Classical Heisenberg spins on the square tube, with J₁, J₁′, J₂′ and J₃

The infinite square tube consists of the integer points (x, y, z) with y and z each 0 or 1, with metric R² = x² + y² + z². Each site has a classical unit vector S in three dimensions, and H = Σ J Sᵢ·Sⱼ, counting each pair once, with couplings labelled by symmetry class.

class | R² | example | pairs per site
1 | 1 | (0,0,0) to (0,1,0) | 1
1′ | 1 | (0,0,0) to (1,0,0) | 1
2′ | 2 | (0,0,0) to (0,1,1), ends share 2 class-1 neighbours | 1/2
3 | 3 | (0,0,0) to (1,1,1) | 1

Bound the ground-state energy per site, E₀, for (J₁, J₁′, J₂′, J₃) = (5, 5, 1, −3), (−10, −7, 3, 2), (4, 3, −2, −3) and (−3, 2, 1, 3).

The Luttinger–Tisza method relaxes |S| = 1 on every site to ⟨|S|²⟩ = 1 on average. The energy is then a quadratic form in Fourier modes, so E₀ ≥ min λ(k), where λ is the lowest eigenvalue of Λ = ½ Σ J e^(ik·r), summed over the separations r from one sublattice to another. Here k·r = ux, and the sublattices are those of (0,0,0), (0,0,1), (0,1,0) and (0,1,1). The nonzero upper entries are
Λ₁₁ = Λ₂₂ = Λ₃₃ = Λ₄₄ = J₁′ cos u
Λ₁₂ = Λ₁₃ = Λ₂₄ = Λ₃₄ = (1/2)J₁
Λ₁₄ = Λ₂₃ = (1/2)J₂′ + J₃ cos u

Symmetric points of the zone, with some exact eigenvalues, are:
k₁ = 0°: (2J₁′ − J₂′ − 2J₃)/2 (×2), (2J₁′ + J₂′ + 2J₃ − 2J₁)/2, (2J₁ + 2J₁′ + J₂′ + 2J₃)/2
k₂ = 180°: (J₂′ − 2J₁ − 2J₁′ − 2J₃)/2, (2J₁ − 2J₁′ + J₂′ − 2J₃)/2, (2J₃ − 2J₁′ − J₂′)/2 (×2)

For (5, 5, 1, −3), in terms of each class's mean C = ⟨Sᵢ·Sⱼ⟩, the energy per site is E = 5C₁ + 5C₁′ + (1/2)C₂′ − 3C₃ ≥ −27/2. A squared sum of the spins a, b, c, … of a cluster is never negative, and averaging it over the cluster's symmetry images constrains these means. Brackets give the classes of its pairs.
On the square a (0,0,0), b (0,1,0), c (0,0,1), d (0,1,1) [ab, ac, bd, cd in class 1; ad, bc in 2′], ⟨|a + b + c + d|²⟩ = 4 + 8C₁ + 4C₂′, so L₁ = 1 + 2C₁ + C₂′ ≥ 0.
On the rectangle a (0,0,0), b (1,0,0), c (0,1,1), d (1,1,1) [ab, cd in 1′; ac, bd in 2′; ad, bc in 3], ⟨|a + b − c − d|²⟩ = 4 + 4C₁′ − 4C₂′ − 4C₃, so L₂ = 1 + C₁′ − C₂′ − C₃ ≥ 0. So E + 17/2 = (5/2)L₁ + 2L₂ + 3(1 + C₁′) + (1 − C₃) ≥ 0.
In floating point, λ = −5/2, −17/2 at the symmetric points. The least found is −17/2, at k₂.
Collinear spins at azimuth k·r + φ on the site at r (one φ for each sublattice), with k = 180°, φ = (0°, 0°, 180°, 180°), all at polar angle 90° (as whenever none is given), have C = (0, −1, −1, 1) and E = −17/2. So E₀ = −17/2. Relative to the size of the upper bound, the gaps were 59% (bonds) and 0 (squares). The lower bound used only ⟨|S|²⟩ = 1, so it holds for every mode. The uniform mode has eigenvalue 15/2, so at magnetization M, E ≥ −17/2 + 16M², and a field h ≥ 32, which adds −hM, saturates the spins.

For (−10, −7, 3, 2), E = −10C₁ − 7C₁′ + (3/2)C₂′ + 2C₃ ≥ −41/2.
On (0,0,0), (1,0,0), (0,1,1) [ab in 1′; ac in 2′; bc in 3], ⟨|3a − 2b − c|²⟩ = 14 − 12C₁′ − 6C₂′ + 4C₃, so L₃ = 7 − 6C₁′ − 3C₂′ + 2C₃ ≥ 0.
On the sites of L₁, ⟨|a − b − c + d|²⟩ = 4 − 8C₁ + 4C₂′, so L₄ = 1 − 2C₁ + C₂′ ≥ 0. So E + 27/2 = L₃ + (9/2)L₄ + (1 − C₁) + (1 − C₁′) ≥ 0.
Here λ = −27/2, −7/2 at the symmetric points. The least found is −27/2, at k₁.
Collinear spins with k = 0°, φ = (0°, 0°, 0°, 0°) have C = (1, 1, 1, 1) and E = −27/2. So E₀ = −27/2. The gaps were 52% (bonds) and 0 (squares).

For (4, 3, −2, −3), E = 4C₁ + 3C₁′ − C₂′ − 3C₃ ≥ −11. Better, E + 5 = 2L₁ + 3L₂ ≥ 0.
Here λ = −5, −5 at the symmetric points. The least found is −5, at every k sampled.
Collinear spins with k = 0°, φ = (0°, 180°, 180°, 0°) have C = (−1, 1, 1, 1) and E = −5. So E₀ = −5. The gaps were 120% (bonds) and 0 (squares).

For (−3, 2, 1, 3), E = −3C₁ + 2C₁′ + (1/2)C₂′ + 3C₃ ≥ −17/2. Better, E + 15/2 = (1/2)L₄ + 2(1 − C₁) + 2(1 + C₁′) + 3(1 + C₃) ≥ 0.
Here λ = −3/2, −15/2 at the symmetric points. The least found is −15/2, at k₂.
Collinear spins with k = 180°, φ = (0°, 0°, 0°, 0°) have C = (1, −1, 1, −1) and E = −15/2. So E₀ = −15/2. The gaps were 13% (bonds) and 0 (squares).